Counting the levels of a Coulomb potential with an exponential well

In the continuum in three dimensions, H = −½∇² + V(r) in atomic units, with V(r) = −1/r − 8e^(−0.25r). For E = −1, −2 and −3, limit the number N(ℓ) of levels below E with angular momentum ℓ, and the total Σ(2ℓ + 1)N(ℓ).

Limits and their constants are rounded outwards to the digits shown (lower ones down, upper ones up), before being turned into whole counts. The tables' limits and the percentages come from the printed numbers.

In t = ln r, N(ℓ) counts the levels of −d²/dt² − q below −λ², where λ = ℓ + ½ and q = r²(E − V)/0.5. At E = −1, q = 2r − 2r² + 16r²e^(−0.25r), which peaks at r ≈ 4.9 and vanishes at 8.80. As q ≤ 74.64 ≤ 9.5², only ℓ ≤ 8 can count (Hardy). Each nodal interval needs its own share of ∫q₊^p dt, where q₊ = max(q, 0) (Bargmann for p = 1, otherwise Glaser–Martin–Grosse–Thirring):
∫q₊ dt ≈ 105.39, times 1/2, gives N ≤ 52.70/λ
∫q₊² dt ≈ 5409.1, times 3/16, gives N ≤ 1015/λ³
∫q₊⁴ dt ≈ 2.1102×10⁷, times 945/8192, gives N ≤ 2435000/λ⁷
∫√q₊ dt ≈ 18.762, times 2/π, gives N ≤ 11.95, as V is monotonic (Calogero–Cohn)
Solvable wells in t, with y ∝ r^b, give both limits. Morse's c + A(2y − y²) has ⌈(√A − √(λ² − c))/|b| − ½⌉ levels. Pöschl and Teller's c + Ay/(1 + y)² has ⌈(√(A + b²/4) − 2√(λ² − c))/b − ½⌉ levels. A negative count means none. Interval arithmetic proves:
(a) Aimed at ℓ = 6, y = r/4.9 allows q ≥ −46.03 + 120(2y − y²), so N ≥ ⌈10.454 − √(λ² + 46.03)⌉.
(b) Aimed at ℓ = 0, y = (r/5.2)^(3/2) allows q ≥ −0.25 + 72(2y − y²), so N ≥ ⌈5.156 − 2√(λ² + 0.25)/3⌉.
(c) Aimed at ℓ = 6, y = (r/4.5)⁴ allows q ≤ 28.66 + 220y/(1 + y)², so N ≤ ⌈3.242 − √(λ² − 28.66)/2⌉ for λ² > 28.66.
(d) Aimed at ℓ = 0, y = (r/4)² allows q ≤ 0.15 + 328y/(1 + y)², so N ≤ ⌈8.570 − √(λ² − 0.15)⌉.
The table has the three integral limits that depend on λ, which are to be rounded down, and the lettered ones, which are to be rounded up. Then come the range that all the limits prove, Calogero and Cohn's included, and the true N from a validated node count.
ℓ | p=1 | p=2 | p=4 | (a) | (b) | (c) | (d) | proved | N
0 | 105.4 | 8120 | 312000000 | 3.65 | 4.68 | none | 8.26 | 5–9 | 6
1 | 35.2 | 301 | 143000 | 3.50 | 4.10 | none | 7.13 | 5–8 | 5
2 | 21.1 | 64.96 | 3990 | 3.22 | 3.45 | none | 6.11 | 4–7 | 4
3 | 15.1 | 23.7 | 379 | 2.81 | 2.79 | none | 5.10 | 3–6 | 4
4 | 11.8 | 11.2 | 65.2 | 2.31 | 2.13 | none | 4.09 | 3–5 | 3
5 | 9.59 | 6.11 | 15.995 | 1.72 | 1.47 | 2.62 | 3.09 | 2–3 | 2
6 | 8.11 | 3.70 | 4.97 | 1.05 | 0.80 | 1.40 | 2.09 | 2 | 2
7 | 7.03 | 2.41 | 1.83 | 0.34 | 0.14 | 0.62 | 1.09 | 1 | 1
8 | 6.20 | 1.66 | 0.76 | −0.43 | −0.53 | −0.05 | 0.08 | 0 | 0
The total, 159, is bracketed by 5 + 15 + 20 + 21 + 27 + 22 + 26 + 15 = 151 and 9 + 24 + 35 + 42 + 45 + 33 + 26 + 15 = 229. For ℓ ≤ 8, Bargmann alone allows 929, and all the integrals 395. Numerically, as λ rises from ½, N drops at λ ≈ 0.61, 2.19, 3.74, 5.21, 6.63 and 7.98. These have Σλ ≈ 26.36 and Σλ³ ≈ 1004, which are 50% and 99% of their Lieb–Thirring limits, 52.70 and 1015.

At E = −2, q = 2r − 4r² + 16r²e^(−0.25r), which peaks at r ≈ 3.5 and vanishes at 5.90. As q ≤ 39.71 ≤ 6.5², only ℓ ≤ 5 can count. The integrals are about 53.226, 1433.7, 1571700 and 13.308, so N ≤ 26.62/λ, 268.9/λ³, 181400/λ⁷ and 8.48.
(a) Aimed at ℓ = 4, y = (r/3.5)^(5/4) allows q ≥ −9.79 + 49(2y − y²), so N ≥ ⌈5.100 − 4√(λ² + 9.79)/5⌉.
(b) Aimed at ℓ = 0, y = (r/3.7)^(3/2) allows q ≥ −0.07 + 36(2y − y²), so N ≥ ⌈3.500 − 2√(λ² + 0.07)/3⌉.
(c) Aimed at ℓ = 4, y = (r/3.2)⁴ allows q ≤ 14.06 + 120y/(1 + y)², so N ≤ ⌈2.284 − √(λ² − 14.06)/2⌉ for λ² > 14.06.
(d) Aimed at ℓ = 0, y = r/3.5 allows q ≤ 40(2y − y²), so N ≤ ⌈5.825 − λ⌉.
ℓ | p=1 | p=2 | p=4 | (a) | (b) | (c) | (d) | proved | N
0 | 53.3 | 2160 | 23300000 | 2.56 | 3.12 | none | 5.33 | 4–6 | 4
1 | 17.8 | 79.7 | 10700 | 2.32 | 2.48 | none | 4.33 | 3–5 | 3
2 | 10.7 | 17.3 | 298 | 1.89 | 1.82 | none | 3.33 | 2–4 | 3
3 | 7.61 | 6.28 | 28.2 | 1.34 | 1.16 | none | 2.33 | 2–3 | 2
4 | 5.92 | 2.96 | 4.86 | 0.71 | 0.49 | 1.05 | 1.33 | 1–2 | 1
5 | 4.84 | 1.62 | 1.20 | 0.03 | −0.18 | 0.28 | 0.33 | 1 | 1
The total, 62, is bracketed by 4 + 9 + 10 + 14 + 9 + 11 = 57 and 6 + 15 + 20 + 21 + 18 + 11 = 91.

At E = −3, q = 2r − 6r² + 16r²e^(−0.25r), which peaks at r ≈ 2.6 and vanishes at 4.25. As q ≤ 21.11 ≤ 5.5², only ℓ ≤ 4 can count. The integrals are about 27.841, 394.15, 121410 and 9.7329, so N ≤ 13.93/λ, 73.91/λ³, 14010/λ⁷ and 6.20.
(a) Aimed at ℓ = 0, y = (r/2.6)^(3/2) allows q ≥ −0.21 + 20(2y − y²), so N ≥ ⌈2.481 − 2√(λ² + 0.21)/3⌉.
(b) Aimed at ℓ = 3, y = (r/2.4)⁴ allows q ≤ 7.72 + 60y/(1 + y)², so N ≤ ⌈1.500 − √(λ² − 7.72)/2⌉ for λ² > 7.72.
(c) Aimed at ℓ = 0, y = r/2.4 allows q ≤ 22(2y − y²), so N ≤ ⌈4.191 − λ⌉.
ℓ | p=1 | p=2 | p=4 | (a) | (b) | (c) | proved | N
0 | 27.9 | 592 | 1800000 | 2.02 | none | 3.70 | 3–4 | 3
1 | 9.29 | 21.9 | 820 | 1.43 | none | 2.70 | 2–3 | 2
2 | 5.58 | 4.74 | 22.96 | 0.78 | none | 1.70 | 1–2 | 1
3 | 3.98 | 1.73 | 2.18 | 0.12 | 0.44 | 0.70 | 1 | 1
4 | 3.10 | 0.82 | 0.38 | −0.54 | −0.26 | −0.30 | 0 | 0
The total, 21, is bracketed by 3 + 6 + 5 + 7 = 21 and 4 + 9 + 10 + 7 = 30.